Chiral Rabi model with a Kerr term and a cross-Kerr term: bounds on ⟨b†b⟩

A doublet (σz = ±1, σ₊ = σ₋† = |↑⟩⟨↓|) couples to untruncated oscillators a and b. In units of a's quantum,
H = a†a + b†b + 0.05a†²a² + 0.05a†a b†b + 0.2(aσ₊ + a†σ₋) + 0.2(b†σ₊ + bσ₋).
Enclose ⟨b†b⟩ in the lowest of the states that H connects to |0,0,↓⟩ (no quanta in a, none in b).

Bounds are rounded outwards (lower ones down, upper ones up), and pivots are rounded down. Widths come from the printed numbers.

aσ₊ annihilates |0,0,↓⟩, and b†σ₊ and a†σ₋ alternately generate |0,0,↓⟩, |0,1,↑⟩, |1,1,↓⟩, |1,2,↑⟩, |2,2,↓⟩, …. In this chain d(n) = ⟨n|H|n⟩ and β(n) = ⟨n−1|H|n⟩², counting sites from 0.
|j,j,↓⟩: d(2j) = j + j + 0.05j(j−1) + 0.05j² = 0.1j² + 1.95j, β(2j) = 0.04j.
|j,j+1,↑⟩: d(2j+1) = j + (j+1) + 0.05j(j−1) + 0.05j(j+1) = 0.1j² + 2j + 1, β(2j+1) = 0.04(j+1).
Thus d = 0, 1, 2.05, 3.1, 4.3, 5.4, 6.75, 7.9, … and β = 0, 0.04, 0.04, 0.08, 0.08, 0.12, 0.12, 0.16, ….

The lowest state is a trial state for H + εb†b, whose lowest level therefore obeys E(ε) ≤ E(0) + ε⟨b†b⟩. So E(0) is needed from above, and E(±ε) from below. The state ψ = (50, −10, 1) has Σψ² = 2601 and Σdψ² = 100 + 2.05 = 102.05, and the links subtract 2(500√0.04 + 10√0.04) ≥ 204, so ⟨H⟩ ≤ (102.05 − 204)/2601 ≤ −0.0391. Its own value of b†b, (100 + 1)/2601 ≈ 0.0388, is no bound.

For ε = 0.05, d(2j) = 0.1j² + 2j and d(2j+1) = 0.1j² + 2.05j + 1.05. For any weight q > 0, a link can lower the energy by at most qψ(n)² + (β/q)ψ(n−1)², by a completed square. So H ≥ diag R, with R(n) = d(n) − q(n) − β(n+1)/q(n+1) and q(0) = 0. The weights q(2j) = 1.25j and q(2j+1) = 1.25(j+1) give
R(2j) = 0.1j² + 2j − 1.25j − 0.032 = 0.1j² + 0.75j − 0.032,
R(2j+1) = 0.1j² + 2.05j + 1.05 − 1.25(j+1) − 0.032 = 0.1j² + 0.8j − 0.232.
Beyond site 3, R(n) ≥ R(5) = 1.768 ≥ x = −0.0376, so there the pivots of H − x, eliminated inwards by p(n) = d(n) − x − β(n+1)/p(n+1), are at least q(n). From q(4) = 2.5, rounding down:
p(3): 3.2376 − 0.08/2.5 → 3.2056
p(2): 2.1376 − 0.08/3.2056 → 2.1126
p(1): 1.0876 − 0.04/2.1126 → 1.0686
p(0): 0.0376 − 0.04/1.0686 → 0.0001
All are positive, so E(0.05) ≥ −0.0376.

For ε = −0.05, d(2j) = 0.1j² + 1.9j and d(2j+1) = 0.1j² + 1.95j + 0.95. The same q gives R(2j) = 0.1j² + 0.65j − 0.032 and R(2j+1) = 0.1j² + 0.7j − 0.332. Beyond site 3, R(n) ≥ R(5) = 1.468 ≥ x = −0.0413, and from q(4) = 2.5:
p(3): 3.0413 − 0.08/2.5 → 3.0093
p(2): 2.0413 − 0.08/3.0093 → 2.0147
p(1): 0.9913 − 0.04/2.0147 → 0.9714
p(0): 0.0413 − 0.04/0.9714 → 0.0001
So E(−0.05) ≥ −0.0413.

Hence ⟨b†b⟩ ≥ (−0.0376 + 0.0391)/0.05 = 0.03 and ⟨b†b⟩ ≤ (−0.0391 + 0.0413)/0.05 = 0.044. With more digits in the energies, and ⟨b†b⟩ ≈ 0.0374 as the scale:
last site kept | ε | lower | upper | width/⟨b†b⟩
1 | ±0.1 | 0.022 | 0.054 | 0.86
1 | ±0.01 | −0.09 | 0.16 | 6.7
1 | ±0.001 | −1.15 | 1.22 | 63
3 | ±0.1 | 0.0342 | 0.0412 | 0.19
3 | ±0.01 | 0.03702 | 0.03774 | 0.019
3 | ±0.001 | 0.03724 | 0.03751 | 0.0072
5 | ±0.1 | 0.0342 | 0.0412 | 0.19
5 | ±0.01 | 0.03703 | 0.03773 | 0.019
5 | ±0.001 | 0.037340 | 0.037410 | 0.0019

The curvature −E″(0) ≈ 0.069 adds about 0.069|ε| to the width at small ε, while errors in the energies are divided by |ε|. From the row with last site 5 and ε = ±0.001, 0.037340 ≤ ⟨b†b⟩ ≤ 0.037410.